Sturmian bounds for H₁₄¹³⁺ as an octahedron with a larger concentric cube

Nuclei 1–6 (charge 1) are 1.2 from the origin along ±x, ±y and ±z; nuclei 7–14 (charge 1) are 1.8 from the origin along (±1,±1,±1). They are held fixed. An electron in ℝ³, at distances r₁, …, r₁₄ from them, has H = −½Δ − 1/r₁ − … − 1/r₁₄ in atomic units. We enclose its ground energy E.

Bounds are rounded outwards (lower ones down, upper ones up), and the ratios Mv/v up for E's lower bound and down for its upper one. Gaps and percentages of −E come from the printed bounds.

The point group Oh makes the sites within {1–6} and {7–14} equivalent. The table gives the distances Rᵢⱼ, the potential of the other charges Zⱼ, and ⟨H⟩ (rounded up) in each nucleus's own 1s orbital. Distances, overlaps and matrices are shown rounded, but used unrounded.
site | to 1–6 | to 7–14 | Σ Zⱼ/Rᵢⱼ | 1s energy
1 | 1.70 (×4), 2.4 | 1.48 (×4), 2.68 (×4) | 6.97 | −6.87
7 | 1.48 (×3), 2.68 (×3) | 2.08 (×3), 2.94 (×3), 3.6 | 5.89 | −6.02
Site 1 gives E ≤ −6.87, and merging all 14 units of charge gives E ≥ −98.

In the inner product of −½Δ + k²/2, k/rᵢ = Σₙ Pᵢₙ/n, where Pᵢₙ projects on the n² Sturmians of shell n about site i (hydrogen orbitals, all with exponent k). So H ≥ −k²/2 exactly when K = Σ ZᵢPᵢₙ/n is at most k (Birman–Schwinger). Past shell N, replacing 1/n by 1/(N+1) raises K and gives a lower bound on E, while replacing it by 0 gives an upper bound. As Σₙ Pᵢₙ = 1, either leaves a finite matrix.

For N = 1, K ≤ 7 + ½Σ ZᵢPᵢ₁, and that sum's nonzero eigenvalues are those of Mᵢⱼ = S(Rᵢⱼ)Zⱼ, with the overlap S(R) = (1+kR)e^(−kR). For a positive v, the top one lies between the least and greatest (Mv)ᵢ/vᵢ (Collatz–Wielandt). At k = 7.6, S(1.48) = 0.00016 and the rest are under 0.0005. With v = 1 the greatest ratio is 1.001. So K ≤ 7 + 1.001/2 ≤ 7.6, and E ≥ −28.88.
For the upper bound, K ≥ Σ ZᵢPᵢ₁. At k = 2.1, S(1.48) = 0.184, S(1.70) = 0.129, S(2.08) = 0.068, S(2.4) = 0.039, S(2.68) = 0.024, S(2.94) = 0.015 and S(3.6) = 0.0045. Here are M, with its columns summed over equivalent sites, and a v:
M | 1–6 | 7–14 | v | Mv/v
1 | 1.556 | 0.832 | 3 | 2.110
7 | 0.624 | 1.254 | 2 | 2.189
So K reaches 2.110 ≥ 2.1, and E ≤ −2.205.

For N = 2, K ≤ 14/3 + Σ Zᵢ(2Pᵢ₁/3 + Pᵢ₂/6). The ground state is positive, hence symmetric, which leaves 6 functions: the 1s, the 2s and the 2p that points away from the centroid, each summed over equivalent sites and divided by the root of their number. With w = kR, overlaps along a bond are e^(−w) times −2w²/3 (1s, 2s), 1+w−2w²/3+w³/3 (2s, 2s), 2w(1+w)/3 (1s, facing 2p), w(1+w−w²)/3 (2s, facing 2p), 1+w−w³/3 (parallel 2pσ) and 1+w+w²/3 (2pπ). At k = 5.4, let G be the Gram matrix, and d be 5.4 − 14/3 divided by 2Zᵢ/3 or Zᵢ/6. Then G ≤ diag(d) proves K ≤ k.
G | 1s on 1–6 | 2s on 1–6 | 2p on 1–6 | 1s on 7–14 | 2s on 7–14 | 2p on 7–14 | d
1s on 1–6 | 1.004 | −0.024 | −0.019 | 0.011 | −0.050 | −0.043 | 1.1
2s on 1–6 | −0.024 | 1.090 | 0.068 | −0.050 | 0.162 | 0.130 | 4.4
2p on 1–6 | −0.019 | 0.068 | 1.061 | −0.006 | 0.020 | 0.040 | 4.4
1s on 7–14 | 0.011 | −0.050 | −0.006 | 1.000 | −0.003 | −0.002 | 1.1
2s on 7–14 | −0.050 | 0.162 | 0.020 | −0.003 | 1.016 | 0.010 | 4.4
2p on 7–14 | −0.043 | 0.130 | 0.040 | −0.002 | 0.010 | 1.008 | 4.4
diag(d) − G has the positive pivots 0.0957, 3.30, 3.33, 0.0974, 3.35 and 3.36, so E ≥ −14.58.

More shells, with k tuned, give these bounds in interval arithmetic. Only functions invariant under Oh are needed, as the ground state is positive.
N | functions | tail 14/(N+1) | lower | upper | gap/(−E) | time
1 | 2 | 7 | −28.2 | −2.2 | 315% | 20 ms
2 | 6 | 14/3 | −14.3 | −3.8 | 127% | 10 ms
3 | 12 | 7/2 | −9.68 | −5.40 | 52% | 20 ms
4 | 21 | 14/5 | −8.58 | −6.75 | 22% | 10 ms
6 | 51 | 2 | −8.29 | −8.08 | 2.5% | 20 ms
8 | 100 | 14/9 | −8.266 | −8.243 | 0.28% | 20 ms
12 | 274 | 14/13 | −8.2598 | −8.2534 | 0.078% | 70 ms
16 | 581 | 14/17 | −8.2585 | −8.2561 | 0.029% | 0.3 s
20 | 1058 | 2/3 | −8.2581 | −8.2568 | 0.016% | 1.2 s
From N = 12 to 20 the gap falls like N^−3.1. The upper bound passes site 1's −6.87 by N = 6. An uncertified Ritz calculation in 638 Gaussians gives −8.2576.

A cut only misprices the weight beyond it. Here, uncertified, are the N = 20 trial state's weights ⟨Pᵢₙ⟩ in percent, the Gaussians' ⟨1/rᵢ⟩ = −∂E/∂Zᵢ, and the same derivative of the N = 2 lower bound.
site | n=1 | 2 | 3 | 4 | 5 | 6 | n>6 | ⟨1/rᵢ⟩ | at N=2
1 | 6.2 | 16.9 | 27.9 | 28.2 | 15.4 | 4.1 | 1.3 | 0.786 | 2.11
7 | 1.0 | 5.0 | 15.4 | 27.2 | 27.1 | 16.0 | 8.3 | 0.553 | 1.93
So ⟨−½Δ⟩ ≈ −8.258 + 6×0.786 + 8×0.553 ≈ 0.88. Cutting only some sites from 16 shells to 2 drops the lower bound from −8.259 to −10.82 for {7–14} (31% of −E) and −9.204 for {1–6} (11%).

Multiplying every length by t, at N = 16, with the nuclear repulsion U ≥ 44.48/t:
t | E | gap/(−E) | E + U at least
0.25 | [−26.0504, −26.0481] | 0.0088% | 151
0.5 | [−15.0471, −15.0450] | 0.014% | 73.9
0.75 | [−10.6451, −10.6429] | 0.021% | 48.6
1 | [−8.2585, −8.2561] | 0.029% | 36.2
1.25 | [−6.7569, −6.7540] | 0.043% | 28.8
1.5 | [−5.7236, −5.7202] | 0.059% | 23.9
2 | [−4.3930, −4.3880] | 0.11% | 17.8
E rises with t (Lieb–Simon), so each row's lower bound holds out to the next, starting from −98 at t = 0. That keeps E + U above hydrogen's −0.5 for all t ≤ 2.